Seven quantum particles joined as a network of 11 bonds: bounds from springs

Seven distinguishable particles of mass 1 move in the two-dimensional continuum at zero total momentum. They are bonded along 13, 14, 16, 17, 23, 24, 34, 35, 36, 45, 56, and H = Σpᵢ²/2mᵢ + Σ_bonds v(r), with ħ = 1. Bound the ground-state energy E for v = −1/r and v = r^(3/2).

Bounds are rounded outwards (lower ones down, upper ones up), and the constants in their formulas in the safe direction. Percentages come from the printed numbers.

If the kinetic energy is at least Σap², with each p conjugate to its bond, then E is at least the sum of the lowest levels e(a) of ap² + v. The naive split divides each particle's 1/2m equally among its bonds. Any springs kr²/2 on the bonds give a split that wastes nothing: if their ground state has ⟨r²⟩ = D on a bond, then a = kD²/2 and p = Σₗ⟨rₗ·r⟩pₗ/⟨r²⟩ (optimized Hall–Post). In the tables D, a and e are rounded down in turn, and sums count each bond of a row. For k = 1 the normal modes' z = ω² solve z⁶ − 22z⁵ + 191z⁴ − 828z³ + 1860z² − 2002z + 777 = 0, and are 0.854, 1.90, 3.49, 3.92, 5.73, 6.10, so Σω = ΣD ≈ 11.0.
bonds | naive a | D | a
13 | 1/8 + 1/10 = 9/40 | 0.905522 | 0.409985
14 | 1/8 + 1/8 = 1/4 | 0.958528 | 0.459387
16 | 1/8 + 1/6 = 7/24 | 0.997663 | 0.497665
17 | 1/8 + 1/2 = 5/8 | 1.302666 | 0.848469
23 | 1/4 + 1/10 = 7/20 | 1.045685 | 0.546728
24 | 1/4 + 1/8 = 3/8 | 1.063181 | 0.565176
34 | 1/10 + 1/8 = 9/40 | 0.864442 | 0.373629
35 | 1/10 + 1/6 = 4/15 | 0.932213 | 0.434510
36 | 1/10 + 1/6 = 4/15 | 0.937546 | 0.439496
45 | 1/8 + 1/6 = 7/24 | 0.985513 | 0.485617
56 | 1/6 + 1/6 = 1/3 | 1.022519 | 0.522772

For v = −1/r, scaling gives e(a) = −1/a. The best springs obey k ∝ 1/D^(3/2), solved by iteration (0.05 s) and rounded.
bond | naive e | e at k = 1 | tuned k | D | a | e
13 | −4.445 | −2.440 | 0.91 | 0.9980 | 0.4531 | −2.208
14 | −4.000 | −2.177 | 0.81 | 1.0763 | 0.4691 | −2.132
16 | −3.429 | −2.010 | 0.74 | 1.1444 | 0.4845 | −2.064
17 | −1.600 | −1.179 | 0.19 | 2.8200 | 0.7554 | −1.324
23 | −2.858 | −1.830 | 0.62 | 1.2860 | 0.5126 | −1.951
24 | −2.667 | −1.770 | 0.6 | 1.3182 | 0.5212 | −1.919
34 | −4.445 | −2.677 | 1 | 0.9345 | 0.4366 | −2.291
35 | −3.750 | −2.302 | 0.88 | 1.0195 | 0.4573 | −2.187
36 | −3.750 | −2.276 | 0.86 | 1.0341 | 0.4598 | −2.175
45 | −3.429 | −2.060 | 0.79 | 1.0970 | 0.4753 | −2.104
56 | −3.000 | −1.913 | 0.72 | 1.1649 | 0.4885 | −2.048
Summing over bonds gives E ≥ −37.373 (naive), −22.634 (k = 1) and −22.403 (tuned k). Parabolas α + 1.49 kr²/2 that touch v lie above it, so envelope theory gives Σα + Σω ≤ −16.801 + 9.178 × √1.49, and E ≤ −5.597. A Gaussian with variances sD has ⟨H⟩ ≤ 2.2945/s − 12.705/√s, so E ≤ −17.587 at s = 0.13. Write it as exp(−ρ²/4s). Any function of this hyperradius ρ sees at most −0.76484∇² − 41.192/ρ in 12 dimensions, the operator that reproduces those terms, so E ≤ −18.334.
Thus −22.403 ≤ E ≤ −18.334. Relative to the best upper bound, the three splits fall short by 104%, 23% and 22%, and the envelope misses by 69%. Tuning the springs closes 5% of the gap left at k = 1.

For v = r^(3/2), scaling gives e(a) ≥ 1.88446 a^(3/7). The best springs obey k ∝ 1/D^(1/4), solved by iteration (0.05 s) and rounded.
bond | naive e | e at k = 1 | tuned k | D | a | e
13 | 0.994 | 1.285968 | 0.99 | 0.916225 | 0.415536 | 1.293401
14 | 1.040 | 1.350225 | 0.97 | 0.972808 | 0.458982 | 1.349715
16 | 1.111 | 1.397342 | 0.96 | 1.015424 | 0.494921 | 1.394035
17 | 1.540 | 1.756314 | 0.89 | 1.376170 | 0.842760 | 1.751240
23 | 1.201 | 1.454799 | 0.95 | 1.068807 | 0.542615 | 1.450099
24 | 1.237 | 1.475638 | 0.95 | 1.087250 | 0.561503 | 1.471520
34 | 0.994 | 1.235797 | 1 | 0.873130 | 0.381177 | 1.246435
35 | 1.069 | 1.318390 | 0.98 | 0.943653 | 0.436335 | 1.320760
36 | 1.069 | 1.324852 | 0.98 | 0.949678 | 0.441925 | 1.327985
45 | 1.111 | 1.382742 | 0.97 | 0.999489 | 0.484504 | 1.381383
56 | 1.176 | 1.427130 | 0.96 | 1.040033 | 0.519200 | 1.422942
Summing over bonds gives E ≥ 12.542 (naive), 15.409197 (k = 1) and 15.409515 (tuned k). Parabolas α + 1.65 kr²/2 that touch v lie above it, so envelope theory gives Σα + Σω ≤ 2.322 + 10.796 × √1.65, and E ≤ 16.190. A Gaussian with variances sD has ⟨H⟩ ≤ 2.69877/s + 17.2595 s^(3/4), so E ≤ 15.426 at s = 0.408. Functions of its hyperradius see at most −0.899590∇² + 2.71850 ρ^(3/2) in 12 dimensions, so E ≤ 15.422.
Thus 15.409515 ≤ E ≤ 15.422. Relative to the best upper bound, the three splits fall short by 19%, 0.083% and 0.081%, and the envelope misses by 5.0%. Tuning the springs closes 2% of the gap left at k = 1.